A lower bound worked in full for acrolein (H₂CCHCHO), (4e, 4o)

The model geometry is planar Cs, with these bond lengths in Å: C1–C2 1.33; C2–C3 1.46; C3–O 1.20; C1–H1 1.08; C1–H2 1.08; C2–H3 1.08; C3–H4 1.11. Angles: C3–C2–C1 122°, O–C3–C2 125°, H3–C2–C1 122°, H1–C1–C2 122°, H2–C1–C2 121°, H4–C3–C2 114°. Dihedrals: O–C3–C2–C1 180°, C3–C2–C1–H1 180°. H is the Coulomb Hamiltonian of 4 electrons in the 4 natural orbitals of a ¹A′ CASSCF/cc-pVDZ solution, with 13 inner orbitals (12 a′, 1 a″) kept full.

Orbitals (Cs labels; main atomic weights):
1 (a′): σ(C3–O); O 2p 63%, C3 2p 26%
2 (a″): π(C3–O); O 2p 64%, C3 2p 34%
3 (a″): π*(C3–O); C3 2p 57%, O 2p 34%
4 (a′): σ*(C3–O); C3 2p 29%, C3 2s 23%, O 2p 22%, non-valence 10%

With E_pq = Σ_σ a†_pσ a_qσ, and leaving out the constant energy of the nuclei and inner orbitals, H = Σ h_pq E_pq + ½ Σ (pq|rs)(E_pq E_rs − δ_qr E_ps). The integrals below, rounded to whole millihartrees (mEh), define this finite model, whose lower bounds say nothing about the continuum. Those not related to them by permutation symmetry are zero.
h₁₁ = −2912, h₂₂ = −2286, h₃₃ = −1828, h₄₄ = −1566, h₁₄ = −249, h₂₃ = −327
(11|11) = 825, (22|22) = 579, (33|33) = 596, (44|44) = 831, (11|22) = 617, (11|33) = 606, (11|44) = 799, (22|33) = 567, (22|44) = 622, (33|44) = 640
(12|12) = 48, (13|13) = 21, (14|14) = 199, (23|23) = 182, (24|24) = 34, (34|34) = 52
(11|14) = 92, (11|23) = 103, (12|13) = 1, (12|24) = 1, (12|34) = 44, (13|24) = 25, (13|34) = −4, (14|22) = 79, (14|23) = 151, (14|33) = 54, (14|44) = 84, (22|23) = 115, (23|33) = 81, (23|44) = 89, (24|34) = −2

Enclose its lowest singlet energy E by a trial state and a certificate short enough to check.

Energy bounds are rounded outwards (lower ones down, upper ones up), and floors on eigenvalues and the certificate's constant are rounded down. Gaps come from the printed energies.

The determinant Φ with occupations |2200⟩ has E₀ = 2h₁₁ + 2h₂₂ + (11|11) + (22|22) + 4(11|22) − 2(12|12) = −6620. These orthogonal functions have its spin:
E₃₂E₄₁Φ, with squared norm 4 and coupling to Φ −2(13|24) + 4(14|23) = 554
E₃₂²Φ/2, with coupling to Φ (23|23) = 182, lies −2h₂₂ + 2h₃₃ − (22|22) + (33|33) − 4(11|22) + 4(11|33) + 2(12|12) − 2(13|13) = 943 above it
E₄₁²Φ/2, with coupling to Φ (14|14) = 199
E₃₁²E₄₂²Φ/4, with coupling to Φ 0
On Φ and these, H − E₀ has the lower triangle [0; 554, 8730; 182, 516, 943; 199, 516, 0, 2746; 0, 554, 199, 182, 3715]. The coefficients 1, −0.05, −0.16, −0.06, 0.02 give E ≤ −6620 − 71.649/1.0396 ≤ −6688.91. Full CI, which is numerically exact, gives E ≤ −6691.606, so the correlation energy E₀ − E is 71.606 mEh.

On 4 electrons, H is a sum over pairs of K = (h + h′)/3 + v, where h and h′ act on the pair's two electrons and v is their repulsion. A singlet has on average 3 singlet and 3 triplet pairs. Each costs at least K's lowest eigenvalue for its spin (the D condition). The normalized pair 11 has 2×(−2912)/3 + 825 = −1116.3, and 12 has (−2912 − 2286)/3 + 617 ± 48. Here are K's blocks, as rounded lower triangles, each with a floor on its eigenvalues that was proved by exact elimination.
Singlet 11, 14, 22, 23, 33, 44: [−1116.3; 12.7, −494.7; 48.0, 1.4, −945.0; 1.4, 69.0, 8.5, −622.3; 21.0, −5.7, 182.0, −39.6, −622.7; 199.0, 1.4, 34.0, −2.8, 52.0, −213.0] ≥ −1167.1
Singlet 12, 13, 24, 34: [−1067.7; −5.0, −953.0; −3.0, 195.0, −628.0; 176.0, −33.0, −22.0, −439.3] ≥ −1113.8
Triplet 12, 13, 24, 34: [−1163.7; −7.0, −995.0; 5.0, −107.0, −696.0; −126.0, 25.0, −18.0, −543.3] ≥ −1188.4
Triplet 14, 23: [−892.7; 19.0, −986.3] ≥ −990.1
So E ≥ −3×1167.1 − 3×1188.4 = −7066.5, a gap of 524% of the correlation energy.

Holes give the Q condition. The full shell has the Fock elements F₁₁ = −2912 + 825 + 2×617 − 48 + 2×606 − 21 + 2×799 − 199 = 1689, F₂₂ = −2286 + 579 + 2×617 − 48 + 2×567 − 182 + 2×622 − 34 = 1641, F₃₃ = −1828 + 596 + 2×606 − 21 + 2×567 − 182 + 2×640 − 52 = 2139, F₄₄ = −1566 + 831 + 2×799 − 199 + 2×622 − 34 + 2×640 − 52 = 3102, F₁₄ = 196 and F₂₃ = 254, and the energy tr(h + F) = −21. Its 4 holes have −F for h and the same repulsion, and form 3 singlet and 3 triplet pairs.
Singlet 11, 14, 22, 23, 33, 44: [−301.0; 37.7, −599.0; 48.0, 1.4, −515.0; 1.4, 69.0, 42.9, −511.0; 21.0, −5.7, 182.0, −5.2, −830.0; 199.0, 26.4, 34.0, −2.8, 52.0, −1237.0] ≥ −1283.0
Singlet 12, 13, 24, 34: [−445.0; 19.3, −649.0; 14.7, 195.0, −925.0; 176.0, −15.3, 2.3, −1055.0] ≥ −1103.6
Triplet 12, 13, 24, 34: [−541.0; 17.3, −691.0; −12.7, −107.0, −993.0; −126.0, 7.3, 6.3, −1159.0] ≥ −1184.2
Triplet 14, 23: [−997.0; 19.0, −875.0] ≥ −999.9
So E ≥ −21 − 3×1283.0 − 3×1184.2 = −7422.6, a gap of 1021%.

Subtracting squares first does better. Let γ_pq = ⟨E_pq⟩ and Γ_pq,rs = Σ_στ ⟨a†_pσ a†_qτ a_sτ a_rσ⟩ = Γ_qp,sr = Γ_rs,pq in a real state, so that ⟨H⟩ = Σ h_pq γ_pq + ½ Σ (pr|qs) Γ_pq,rs. ‖B‖² is ⟨B†B⟩ summed over any spin components, P†_pq = a†_p↑a†_q↓ + a†_q↑a†_p↓ (one term if p = q), T†_pq creates a normalized triplet pair, and σ_pq = a†_p σ a_q with Pauli's matrices.
s₁ = ‖T†₁₄‖² = 3 − 1.5γ₁₁ − 1.5γ₄₄ + 0.5Γ₁₄,₁₄ − 0.5Γ₁₄,₄₁
s₂ = ‖E₂₃ + 0.6E₁₄ + 0.22E₃₂ + 0.14E₄₁‖² = 0.0196γ₁₁ + 0.0484γ₂₂ + γ₃₃ + 0.36γ₄₄ + 0.3796Γ₁₄,₄₁ + 1.0484Γ₂₃,₃₂ + 0.168Γ₁₁,₄₄ + 0.544Γ₁₂,₄₃ + 1.2616Γ₁₃,₄₂ + 0.44Γ₂₂,₃₃
s₃ = ‖P†₂₂ + 0.55P†₁₁ + 0.18P†₃₃ + 0.15P†₂₃‖² = 1.3799 − 0.3025γ₁₁ − 1.0225γ₂₂ − 0.0549γ₃₃ − 0.354γ₂₃ + 0.15125Γ₁₁,₁₁ + 0.5Γ₂₂,₂₂ + 0.0225Γ₂₃,₂₃ + 0.0225Γ₂₃,₃₂ + 0.0162Γ₃₃,₃₃ + 0.55Γ₁₁,₂₂ + 0.165Γ₁₁,₂₃ + 0.099Γ₁₁,₃₃ + 0.3Γ₂₂,₂₃ + 0.18Γ₂₂,₃₃ + 0.054Γ₂₃,₃₃
s₄ = ‖E₁₂ + 0.69E₄₃ − 0.37E₃₄‖² = γ₂₂ + 0.4761γ₃₃ + 0.1369γ₄₄ + Γ₁₂,₂₁ + 0.613Γ₃₄,₄₃ + 1.38Γ₁₃,₂₄ − 0.74Γ₁₄,₂₃ − 0.5106Γ₃₃,₄₄
s₅ = ‖E₁₄ + 0.11E₃₂ + 0.07E₄₁ − 0.04E₃₃‖² = 0.0049γ₁₁ + 0.0121γ₂₂ + 0.0016γ₃₃ + γ₄₄ − 0.0088γ₂₃ + 1.0049Γ₁₄,₄₁ + 0.0121Γ₂₃,₃₂ + 0.0016Γ₃₃,₃₃ + 0.14Γ₁₁,₄₄ + 0.22Γ₁₂,₄₃ + 0.0154Γ₁₃,₄₂ − 0.0856Γ₁₃,₄₃ − 0.0088Γ₂₃,₃₃
s₆ = ‖σ₁₄ + 0.33σ₂₃ − 0.08σ₃₂ − 0.08σ₄₁‖² = 0.0192γ₁₁ + 0.0192γ₂₂ + 0.3267γ₃₃ + 3γ₄₄ − 2.0128Γ₁₄,₁₄ − 1.0064Γ₁₄,₄₁ − 0.2306Γ₂₃,₂₃ − 0.1153Γ₂₃,₃₂ + 0.48Γ₁₁,₄₄ + 0.4256Γ₁₂,₃₄ + 0.2128Γ₁₂,₄₃ − 1.3456Γ₁₃,₂₄ − 0.6728Γ₁₃,₄₂ + 0.1584Γ₂₂,₃₃
s₇ = ‖P†₁₁ − 0.67P†₂₃ − 0.44P†₂₂ − 0.04P†₃₃‖² = 2.093 − γ₁₁ − 0.6425γ₂₂ − 0.4505γ₃₃ − 0.6432γ₂₃ + 0.5Γ₁₁,₁₁ + 0.0968Γ₂₂,₂₂ + 0.4489Γ₂₃,₂₃ + 0.4489Γ₂₃,₃₂ + 0.0008Γ₃₃,₃₃ − 0.44Γ₁₁,₂₂ − 1.34Γ₁₁,₂₃ − 0.04Γ₁₁,₃₃ + 0.5896Γ₂₂,₂₃ + 0.0176Γ₂₂,₃₃ + 0.0536Γ₂₃,₃₃
s₈ = ‖P†₁₁ + 0.07P†₁₄ + 0.07P†₄₄‖² = 1.0147 − 1.0049γ₁₁ − 0.0098γ₄₄ − 0.1498γ₁₄ + 0.5Γ₁₁,₁₁ + 0.0049Γ₁₄,₁₄ + 0.0049Γ₁₄,₄₁ + 0.00245Γ₄₄,₄₄ + 0.14Γ₁₁,₁₄ + 0.07Γ₁₁,₄₄ + 0.0098Γ₁₄,₄₄
s₉ = ‖E₂₄ + 0.94E₁₃‖² = 0.8836γ₃₃ + γ₄₄ + 0.8836Γ₁₃,₃₁ + Γ₂₄,₄₂ + 1.88Γ₁₄,₃₂

In ⟨H⟩ − 122.5s₁ − 268s₂ − 89s₃ − 128s₄ − 568s₅ − 91s₆ − 9s₇ − 196.8s₈ − 106.8s₉, these coefficients change:
constant: −3×122.5 − 1.3799×89 − 2.093×9 − 1.0147×196.8 ≥ −708.85
γ₁₁: −2912 + 1.5×122.5 − 0.0196×268 + 0.3025×89 − 0.0049×568 − 0.0192×91 + 9 + 1.0049×196.8 ≈ −2504.35
γ₂₂: −2286 − 0.0484×268 + 1.0225×89 − 128 − 0.0121×568 − 0.0192×91 + 0.6425×9 ≈ −2338.81
γ₃₃: −1828 − 268 + 0.0549×89 − 0.4761×128 − 0.0016×568 − 0.3267×91 + 0.4505×9 − 0.8836×106.8 ≈ −2273.01
γ₄₄: −1566 + 1.5×122.5 − 0.36×268 − 0.1369×128 − 568 − 3×91 + 0.0098×196.8 − 106.8 ≈ −2442.12
γ₁₄: −498 + 0.1498×196.8 ≈ −468.52
γ₂₃: −654 + 0.354×89 + 0.0088×568 + 0.6432×9 ≈ −611.71
Γ₁₁,₁₁: 412.5 − 0.15125×89 − 0.5×9 − 0.5×196.8 ≈ 296.14
Γ₁₂,₂₁: 48 − 128 = −80
Γ₁₃,₃₁: 21 − 0.8836×106.8 ≈ −73.37
Γ₁₄,₁₄: 799 − 0.5×122.5 + 2.0128×91 − 0.0049×196.8 ≈ 919.95
Γ₁₄,₄₁: 199 + 0.5×122.5 − 0.3796×268 − 1.0049×568 + 1.0064×91 − 0.0049×196.8 ≈ −321.65
Γ₂₂,₂₂: 289.5 − 0.5×89 − 0.0968×9 ≈ 244.13
Γ₂₃,₂₃: 567 − 0.0225×89 + 0.2306×91 − 0.4489×9 ≈ 581.94
Γ₂₃,₃₂: 182 − 1.0484×268 − 0.0225×89 − 0.0121×568 + 0.1153×91 − 0.4489×9 ≈ −101.39
Γ₂₄,₄₂: 34 − 106.8 = −72.8
Γ₃₃,₃₃: 298 − 0.0162×89 − 0.0016×568 − 0.0008×9 ≈ 295.64
Γ₃₄,₄₃: 52 − 0.613×128 ≈ −26.46
Γ₄₄,₄₄: 415.5 − 0.00245×196.8 ≈ 415.02
Γ₁₁,₁₄: 184 − 0.14×196.8 ≈ 156.45
Γ₁₁,₂₂: 48 − 0.55×89 + 0.44×9 = 3.01
Γ₁₁,₂₃: 2 − 0.165×89 + 1.34×9 ≈ −0.63
Γ₁₁,₃₃: 21 − 0.099×89 + 0.04×9 ≈ 12.55
Γ₁₁,₄₄: 199 − 0.168×268 − 0.14×568 − 0.48×91 − 0.07×196.8 = 17
Γ₁₂,₃₄: 50 − 0.4256×91 ≈ 11.27
Γ₁₂,₄₃: 302 − 0.544×268 − 0.22×568 − 0.2128×91 ≈ 11.88
Γ₁₃,₂₄: 88 − 1.38×128 + 1.3456×91 ≈ 33.81
Γ₁₃,₄₂: 302 − 1.2616×268 − 0.0154×568 + 0.6728×91 ≈ 16.37
Γ₁₃,₄₃: 108 + 0.0856×568 ≈ 156.62
Γ₁₄,₂₃: 88 + 0.74×128 = 182.72
Γ₁₄,₃₂: 50 − 1.88×106.8 ≈ −150.78
Γ₁₄,₄₄: 168 − 0.0098×196.8 ≈ 166.07
Γ₂₂,₂₃: 230 − 0.3×89 − 0.5896×9 ≈ 197.99
Γ₂₂,₃₃: 182 − 0.44×268 − 0.18×89 − 0.1584×91 − 0.0176×9 ≈ 33.49
Γ₂₃,₃₃: 162 − 0.054×89 + 0.0088×568 − 0.0536×9 = 161.71
Γ₃₃,₄₄: 52 + 0.5106×128 ≈ 117.36
Sharing each, unrounded, among its equal moments gives new integrals, and a new K.
Singlet 11, 14, 22, 23, 33, 44: [−1077.29; 0.19, −1050.52; 3.01, 1.41, −1070.95; −0.44, 15.97, −4.18, −1056.72; 12.55, −5.66, 33.49, −29.83, −924.05; 17.00, 7.00, 34.00, −2.83, 117.36, −798.05] ≥ −1078.87
Singlet 12, 13, 24, 34: [−1077.38; 2.05, −1059.82; 1.91, 25.09, −1044.44; 11.58, −3.78, −14.95, −958.17] ≥ −1078.88
Triplet 12, 13, 24, 34: [−917.38; 0.05, −913.08; 0.09, 8.72, −898.84; −0.31, −4.22, −10.95, −905.25] ≥ −917.43
Triplet 14, 23: [−407.23; 166.75, −853.93] ≥ −909.32
So E ≥ −708.85 − 3×1078.88 − 3×917.43 = −6697.78, a gap of 8.6%, and with the short trial state −6697.78 ≤ E ≤ −6688.91.

What each square buys, with the weights optimized afresh each time:
square | E ≥ with those up to it | E ≥ with all but it
s₁ | −6945 | −6790.0
s₂ | −6840.3 | −6796.6
s₃ | −6763.8 | −6796.0
s₄ | −6747.5 | −6740.6
s₅ | −6733.6 | −6735.9
s₆ | −6720.6 | −6714.7
s₇ | −6710.3 | −6702.8
s₈ | −6707.1 | −6710.3
s₉ | −6697.4 | −6707.1

A semidefinite program over all squares of aa, a†a† and a†a (DQG) certifies −6693.110 (a gap of 2.1%, in 0.08 s). Adding T1 and T2′, the sums of two squares of cubic operators whose three-electron terms cancel, gives −6691.639 (a gap of 0.046%, in 0.2 s).